Mean-field theory and entanglement in the transverse-field Ising model on a graph of five sites and five bonds

Each site has a spin ½ with Pauli matrices X, Y, Z, and a string is a product of these. Is the lowest energy of a product of single-site states also a lower bound on the lowest eigenvalue E₀?
  (a) H = −Z₁Z₂ − Z₁Z₃ − Z₂Z₃ − Z₃Z₄ − Z₄Z₅ − 2X₁ − 2X₂ − 2X₃ − 2X₄ − 2X₅
  (b) H = Z₁Z₂ + Z₁Z₃ + Z₂Z₃ − Z₃Z₄ − Z₄Z₅ − 5X₁ − 5X₂ − 5X₃ − X₄ − 3X₅

Bounds are rounded outwards (lower ones down, upper ones up). Percentages come from the rounded numbers as printed.

(a) Such a product, with Bloch vectors (xᵢ, yᵢ, zᵢ), has the energy E = −z₁z₂ − z₁z₃ − z₂z₃ − z₃z₄ − z₄z₅ − 2x₁ − 2x₂ − 2x₃ − 2x₄ − 2x₅. Each vector has length at most 1, so with one Lagrange multiplier for each site,
  L = (5/2)(x₁² + z₁²) + (5/2)(x₂² + z₂²) + (5/2)(x₃² + z₃²) + (5/2)(x₄² + z₄²) + (5/2)(x₅² + z₅²) ≤ 25/2,
and completing the squares gives
  2E + L + 8 = (1/10)(5x₁ − 4)² + (1/10)(5x₂ − 4)² + (1/10)(5x₃ − 4)² + (1/10)(5x₄ − 4)² + (1/10)(5x₅ − 4)² + (1/10)(−2z₄ + 5z₅)² + (1/210)(−10z₃ + 21z₄)² + (1/10)(5z₁ − 2z₂ − 2z₃)² + (7/30)(3z₂ − 2z₃)² + (29/42)z₃².
So every product of single-site states, and every mixture of them, has E ≥ −(25/2 + 8)/2 = −41/4 = −10.25.

Now allow entanglement, and take these blocks side by side (unnormalized, with Z = 1 on ↑):
  5|↑↑↑⟩ + 3|↑↑↓⟩ + 3|↑↓↑⟩ + 3|↑↓↓⟩ + 3|↓↑↑⟩ + 3|↓↑↓⟩ + 3|↓↓↑⟩ + 5|↓↓↓⟩ on sites 1, 2 and 3, with ⟨X₁⟩ = ⟨X₂⟩ = ⟨X₃⟩ = 12/13, ⟨Z₃⟩ = 0, ⟨Z₁Z₂⟩ = ⟨Z₁Z₃⟩ = ⟨Z₂Z₃⟩ = 4/13
  4|↑↑⟩ + 3|↑↓⟩ + 3|↓↑⟩ + 4|↓↓⟩ on sites 4 and 5, with ⟨X₄⟩ = ⟨X₅⟩ = 24/25, ⟨Z₄⟩ = 0, ⟨Z₄Z₅⟩ = 7/25
A term's mean is the product of its parts' means in the blocks. This gives ⟨H⟩ = −4/13 − 4/13 − 4/13 − 7/25 − 2·(12/13) − 2·(12/13) − 2·(12/13) − 2·(24/25) − 2·(24/25) = −3439/325 ≤ −10.5815. That is 3.2% deeper than the bound on products. So mean-field theory gives no lower bound, and every ground state is entangled.

On any set of mutually anticommuting strings P, Σ⟨P⟩² ≤ 1, because the operator Σ⟨P⟩P has the mean Σ⟨P⟩² and squares to that same number. These inequalities can be added with weights. The weighted sets
  1 × {Z₁Z₂, X₁}
  1 × {Z₁Z₃, X₃}
  1 × {Z₂Z₃, X₂}
  1 × {Z₃Z₄, X₄}
  1 × {Z₄Z₅, X₅}
add up to ⟨Z₁Z₂⟩² + ⟨Z₁Z₃⟩² + ⟨Z₂Z₃⟩² + ⟨Z₃Z₄⟩² + ⟨Z₄Z₅⟩² + ⟨X₁⟩² + ⟨X₂⟩² + ⟨X₃⟩² + ⟨X₄⟩² + ⟨X₅⟩² ≤ 5. By Cauchy–Schwarz, with each squared coupling divided by its coefficient in that sum,
  ⟨H⟩² ≤ 5·(1 + 1 + 1 + 1 + 1 + 4 + 4 + 4 + 4 + 4) = 125,
so all states have ⟨H⟩ ≥ −5√5 ≥ −11.1804.

Hence −11.1804 ≤ E₀ ≤ −10.5815, a gap of 5.7% of the trial energy's depth below the spectrum's mean (at 0). Numerically (uncertified) E₀ ≈ −10.7264, so the lower bound has 76% of the slack.

(b) Here E = z₁z₂ + z₁z₃ + z₂z₃ − z₃z₄ − z₄z₅ − 5x₁ − 5x₂ − 5x₃ − x₄ − 3x₅. With
  L = 5(x₁² + z₁²) + 5(x₂² + z₂²) + 5(x₃² + z₃²) + (x₄² + z₄²) + 3(x₅² + z₅²) ≤ 19,
we have
  2E + L + 19 = 5(x₁ − 1)² + 5(x₂ − 1)² + 5(x₃ − 1)² + (x₄ − 1)² + 3(x₅ − 1)² + (1/3)(−z₄ + 3z₅)² + (1/6)(−3z₃ + 2z₄)² + (1/5)(5z₁ + z₂ + z₃)² + (2/15)(6z₂ + z₃)² + (19/6)z₃².
So every product of single-site states has E ≥ −(19 + 19)/2 = −19.

Now allow entanglement, and take these blocks side by side:
  4|↑↑↑⟩ + 5|↑↑↓⟩ + 5|↑↓↑⟩ + 5|↑↓↓⟩ + 5|↓↑↑⟩ + 5|↓↑↓⟩ + 5|↓↓↑⟩ + 4|↓↓↓⟩ on sites 1, 2 and 3, with ⟨X₁⟩ = ⟨X₂⟩ = ⟨X₃⟩ = 90/91, ⟨Z₃⟩ = 0, ⟨Z₁Z₂⟩ = ⟨Z₁Z₃⟩ = ⟨Z₂Z₃⟩ = −9/91
  4|↑↑⟩ + 3|↑↓⟩ + 3|↓↑⟩ + 4|↓↓⟩ on sites 4 and 5, with ⟨X₄⟩ = ⟨X₅⟩ = 24/25, ⟨Z₄⟩ = 0, ⟨Z₄Z₅⟩ = 7/25
This gives ⟨H⟩ = −9/91 − 9/91 − 9/91 − 7/25 − 5·(90/91) − 5·(90/91) − 5·(90/91) − 24/25 − 3·(24/25) ≤ −19.2518. That is 1.3% deeper than the bound on products, so the ground state is entangled.

The weighted sets
  5 × {Z₁Z₂, X₁}
  2 × {Z₁Z₂, X₂}
  5 × {Z₁Z₃, X₁}
  3 × {Z₁Z₃, X₃}
  8 × {Z₂Z₃, X₂}
  7 × {Z₃Z₄, X₃}
  2 × {Z₄Z₅, X₄}
  6 × {Z₄Z₅, X₅}
add up to 7⟨Z₁Z₂⟩² + 8⟨Z₁Z₃⟩² + 8⟨Z₂Z₃⟩² + 7⟨Z₃Z₄⟩² + 8⟨Z₄Z₅⟩² + 10⟨X₁⟩² + 10⟨X₂⟩² + 10⟨X₃⟩² + 2⟨X₄⟩² + 6⟨X₅⟩² ≤ 38. By Cauchy–Schwarz,
  ⟨H⟩² ≤ 38·(1/7 + 1/8 + 1/8 + 1/7 + 1/8 + 25/10 + 25/10 + 25/10 + 1/2 + 9/6) = 10811/28,
so all states have ⟨H⟩ ≥ −19.6497.

Hence −19.6497 ≤ E₀ ≤ −19.2518, a gap of 2.1% of the trial energy's depth below the spectrum's mean (at 0). Numerically E₀ ≈ −19.3433, so the lower bound has 77% of the slack.